Ising network of seven spins with a mode that reaches three spins

With Pauli matrices X, Y, Z, and no cut-off on the quanta, whose energy is the unit,
H = h + a†a + gV(a + a†), g = 0.4,
h = X₁ + X₂ + X₃ + X₄ + X₅ + X₆ + X₇ − 0.25(Z₁Z₂ + Z₂Z₃ + Z₂Z₇ + Z₃Z₄ + Z₄Z₅ + Z₄Z₆ + Z₄Z₇ + Z₅Z₆),
V = Z₂ + Z₄ + Z₆.
Enclose the lowest energy E.

Bounds are rounded outwards (lower ones down, upper ones up). Gaps come from the printed numbers.

h has the lowest level −7.133. With |A|² = A†A, dropping |a + gV|² leaves h − 0.16V² ≥ −7.791, where
V² = 3 + 2(Z₂Z₄ + Z₂Z₆ + Z₄Z₆).
The bound ignores the commutators
C = [h, V] = −2i(Y₂ + Y₄ + Y₆),
D = [V, C] = −4(X₂ + X₄ + X₆),
C†C = 12 + 8(Y₂Y₄ + Y₂Y₆ + Y₄Y₆).

Eigenstates have ⟨[H, Va]⟩ = ⟨(C − V)a − gV²⟩ = 0. Adding cg times this and its adjoint turns the square into |a + g(1 − c)V − gcC|², and leaves h − g²[(1 + c²)V² − c(1 − c)D + c²C†C]. Its lowest level, a lower bound on E for any c, is at least −7.616 at c = 0.15, −7.595 at 0.2, −7.593 at 0.25, −7.609 at 0.3 and −7.699 at 0.4 (near the best of eleven values tried, 80 ms in all). For c = 0.25 the operator is
h − 0.17V² + 0.03D − 0.01C†C = −0.63 + X₁ + X₃ + X₅ + X₇ + 0.88(X₂ + X₄ + X₆) − 0.25(Z₁Z₂ + Z₂Z₃ + Z₂Z₇ + Z₃Z₄ + Z₄Z₅ + Z₄Z₇ + Z₅Z₆) − 0.08(Y₂Y₄ + Y₂Y₆ + Y₄Y₆) − 0.34(Z₂Z₄ + Z₂Z₆) − 0.59Z₄Z₆.

The adiabatic bound works with the coordinate q = (a + a†)/2 instead. The zero-point energy of an oscillator of frequency κ gives a†a ≥ (1 − κ²)q² − (1 − κ)/2, and what is left can be minimized at each q. The lowest level of h + 0.8qV is concave in q, so it lies above its chords, and its slope is at most 2.4 in size. At q = 0, ±0.2, …, ±1.4 it is at least −7.134, −7.188, −7.342, −7.574, −7.862, −8.192, −8.551, −8.932. With κ = 0.3 the worst piece is −6.542 − 1.65q + 0.91q² − 0.35, at q ≈ 0.907, so E ≥ −7.640. A finer and wider grid gives −7.636 at κ = 0.3, and a coherent state at q = 0.75 gives E ≤ −7.222.

Ritz gives −7.339 with 1 quantum, −7.406 with 2, −7.4392 with 4 and −7.4419314 with 8. From below, E ≥ x if every 128×128 pivot Fₙ = h + n − x − (n + 1)g²VFₙ₊₁⁻¹V is positive, where a completed square shows Fₙ ≥ n/2 for large n. With that and Ritz at 19 quanta, E is in [−7.4419337, −7.4419336] (0.6 s). Relative to the shift from h's level (≈ 0.309) the gaps are 113% (square), 49% (commutator) and 63% (adiabatic).

uncertified means | h | V² | D | C†C
lowest level at c = 0 | −7.01 | 4.85 | 10.80 | 7.32
at c = 0.25 | −6.97 | 5.09 | 10.51 | 7.15
Ritz state, with ⟨a†a⟩ ≈ 0.33 | −6.83 | 4.84 | 10.04 | 10.79

As g varies, with the lower bounds on the left:
g | square | commutator (c) | adiabatic (κ) | E | coherent state
0.1 | −7.168 | −7.155 (0.25) | −7.159 (0.95) | [−7.147, −7.146] | −7.133
0.2 | −7.277 | −7.225 (0.25) | −7.226 (0.82) | [−7.190, −7.189] | −7.133
0.3 | −7.475 | −7.357 (0.25) | −7.366 (0.6) | [−7.276, −7.275] | −7.133
0.4 | −7.791 | −7.593 (0.25) | −7.636 (0.3) | [−7.442, −7.441] | −7.222
0.6 | −8.949 | −8.694 (0.15) | −8.946 (0.1) | [−8.510, −8.509] | −8.465
0.8 | −11.031 | −10.860 (0.1) | −11.239 (0.05) | [−10.764, −10.763] | −10.749